Moment hierarchy for the spin-1/2 XYZ model on the triakis triangular lattice, J = (1, 1), η = 0.8, Δ = 0.4

Spins 1/2 with Pauli matrices X, Y, Z sit on the infinite triakis triangular lattice (the dual of the tiling 3.12²). Its 2D cell has three sites (A, B1, B2), and A(1,0) is A shifted by (1,0) cells. Each cell's nine bonds form two symmetry classes:
class 1, J₁ = 1: A–A(1,0), A–A(0,1), A–A(1,−1) (making a connected net)
class 2, J₂ = 1: A–B1, A–B1(1,0), A–B1(0,1), A–B2, A–B2(−1,0), A–B2(0,−1) (making a connected net)
H = Σ J (XᵢXⱼ + η YᵢYⱼ + Δ ZᵢZⱼ) counts each bond once, with η = 0.8 and Δ = 0.4. Bound the ground-state energy per site, e.

Bounds and proved ranges are rounded outwards (lower ends down, upper ends up). Gaps and percentages come from the printed numbers.

Let x₁, x₂ be the means of ⟨XX⟩ over each class, y₁, y₂ those of ⟨YY⟩ over each class and z₁, z₂ those of ⟨ZZ⟩ over each class. Then e = x₁ + 2x₂ + 0.8 y₁ + 1.6 y₂ + 0.4 z₁ + 0.8 z₂. Squares give a first bound. Products are symmetrized, so that anticommuting strings cancel, and a string outside H is bounded by ±1.
Call B1 site 0 and A, A(−1,0), A(0,−1) sites 1 to 3, with T₁ = X₀X₁+X₀X₂+X₀X₃, T₂ = Y₀Y₁+Y₀Y₂+Y₀Y₃ and T₃ = Z₀Z₁+Z₀Z₂+Z₀Z₃. For V = 2.6 + T₁ + 0.88 T₂ + 0.64 T₃,
  0 ≤ V² = 6.76 + 5.2 T₁ + 4.576 T₂ + 3.328 T₃ + T₁² + 1.76 T₁T₂ + 1.28 T₁T₃ + 0.7744 T₂² + 1.1264 T₂T₃ + 0.4096 T₃².
On average T₁ = 3x₂, T₂ = 3y₂, T₃ = 3z₂, T₁² = 3 + 6x₁, T₁T₂ = −3z₂, T₁T₃ = −3y₂, T₂² = 3 + 6y₁, T₂T₃ = −3x₂ and T₃² = 3 + 6z₁, so 6x₁ + 12.2208 x₂ + 4.6464 y₁ + 9.888 y₂ + 2.4576 z₁ + 4.704 z₂ ≥ −13.312.
At the same site, for V = −0.74 T₁ + T₂ − 0.22 T₃,
  0 ≤ V² = 0.5476 T₁² − 1.48 T₁T₂ + 0.3256 T₁T₃ + T₂² − 0.44 T₂T₃ + 0.0484 T₃².
On average T₁² = 3 + 6x₁, T₁T₂ = −3z₂, T₁T₃ = −3y₂, T₂² = 3 + 6y₁, T₂T₃ = −3x₂ and T₃² = 3 + 6z₁, so 3.2856 x₁ + 1.32 x₂ + 6y₁ − 0.9768 y₂ + 0.2904 z₁ + 4.44 z₂ ≥ −4.788.
Multiplying by 0.1625 and 0.007456 and adding gives e ≥ −2.1989 + R, with the remainder R = 0.00051 x₁ + 0.00428 x₂ + 0.00023 y₁ + 0.00049 y₂ − 0.00153 z₁ + 0.0025 z₂ (rounded away from zero). Since x₁ ≥ −1, x₂ ≥ −1, y₁ ≥ −1, y₂ ≥ −1, z₁ ≤ 1 and z₂ ≥ −1, R ≥ −0.00954. So e ≥ −2.2085.

Any state bounds e from above. These repeat a unit along the given cell vectors, perhaps with commuting or disjoint gates on top, so that interval arithmetic can evaluate them on the infinite lattice.
optimized unit | repeated by | e ≤
nine unentangled spins | (1,1) (1,−2) | −1.1235
nine spins with 27 commuting gates exp(−iθSᶻSᶻ), one a bond, in local axes | (1,1) (1,−2) | −1.4477
one 15-site cluster | (2,−3) (1,1) | −1.4189
one 16-site and two 1-site clusters joined by three 4-site gates | (2,−2) (1,2) | −1.4776

The matrix ⟨P†Q⟩ over any list of operators is positive semidefinite in every state. A ground state averaged over symmetries keeps its energy, so entries can be equated under translations and 12 point operations, and many vanish or coincide by spin symmetries and time reversal. Optimizing over the remaining entries, or moments, is a semidefinite program, whose dual certificate is verified in interval arithmetic. Lists are centred on A and B1, with 1 included, and reach is the sum of an operator's sites' distances from the centre, in bonds. For example, with A, A(1,0), B1, A(−1,0) as sites 0 to 3, the matrix's real part includes
P \ Q | X₀ | X₁ | X₂ | iZ₀Y₂ | iZ₀Y₃
X₀ | 1 | x₁ | x₂ | y₂ | y₁
X₁ | x₁ | 1 | ⟨X₁X₂⟩ | 0 | 0
X₂ | x₂ | ⟨X₁X₂⟩ | 1 | −z₂ | 0
iZ₀Y₂ | y₂ | 0 | −z₂ | 1 | y₂
iZ₀Y₃ | y₁ | 0 | 0 | y₂ | 1

rung | operators added (how many at each centre) | moments | e ≥ | relative gap to −1.4776 | seconds
1 | X, Y, Z to reach 1 (39+12); H's own bond strings to reach 1 (36+9) | 27 | −1.8315 | 24% | <0.1
2 | X, Y, Z to reach 4 (471+363); H's own bond strings to reach 3 (216+99) | 1023 | −1.8259 | 24% | 6
3 | other Pauli strings on bonds to reach 2 (180+36) | 1263 | −1.6867 | 14% | 5
4 | X, Y, Z to reach 5 (723+588); H's own bond strings to reach 4 (342+189); other Pauli strings on bonds to reach 4 (684+378) | 3375 | −1.6863 | 14% | 44

Starting from rung 3's −1.6867, each group of operators is either dropped or extended by one shell, and the extensions' gains were used to choose rung 4:
operators | e ≥ if dropped | next reach (how many) | moments | e ≥ if extended
X, Y, Z | −1.8254 | 5 (723+588) | 1437 | −1.6864
H's own bond strings | −1.6867 | 4 (342+189) | 1803 | −1.6867
other Pauli strings on bonds | −1.8259 | 3 (432+198) | 1938 | −1.6864
Dropping other Pauli strings on bonds costs most, 0.1392 or 67% of that rung's gap.

Rung 4 raises the −2.2085 worked out above to −1.6863, with a separate certificate that isn't printed. So −1.6863 ≤ e ≤ −1.4776, which is 0.3541 to 0.5628 below the unentangled state's −1.1235. Minimizing and maximizing a mean under rung 3 and e ≤ −1.4776 bounds it too.
symmetry-averaged mean | rung 4, uncertified | best trial state | proved range
x₁ | 0.093 | 0.379 | −0.298 to 0.707
x₂ | −0.486 | −0.605 | −0.841 to −0.155
y₁ | 0.014 | 0.048 | not run
y₂ | −0.371 | −0.307 | not run
z₁ | −0.016 | 0.066 | not run
z₂ | −0.272 | −0.275 | −0.610 to −0.061
XX on A–B1(1,1) (2 steps) | −0.167 | not run | −0.783 to 0.743
XX on A–B1(−1,0) (2 steps) | −0.193 | not run | −0.784 to 0.399
XX on A–B1(2,1) (3 steps) | −0.221 | not run | −0.793 to 0.538
XX on A–B1(−1,−1) (3 steps) | −0.223 | not run | not run
XX on A–B1(2,2) (4 steps) | −0.227 | not run | not run

At other values of Δ, rung 3 and a state with commuting gates, its repeating unit and angles chosen afresh for each row, give these bounds, beside some of the rung's uncertified means:
Δ | e ≥ | e ≤ | relative gap | z₁ | z₂ | XX on A–B1(1,1)
−0.2 | −1.4135 | −1.2289 | 15% | 0.04 | −0.20 | −0.15
0 | −1.4902 | −1.3011 | 15% | 0.002 | −0.21 | −0.18
0.2 | −1.5814 | −1.3741 | 15% | −0.01 | −0.24 | −0.18
0.6 | −1.8057 | −1.5217 | 19% | −0.01 | −0.31 | −0.14
0.8 | −1.9390 | −1.5961 | 21% | 0.01 | −0.36 | −0.11
1.2 | −2.2471 | −1.8792 | 20% | 0.07 | −0.45 | −0.03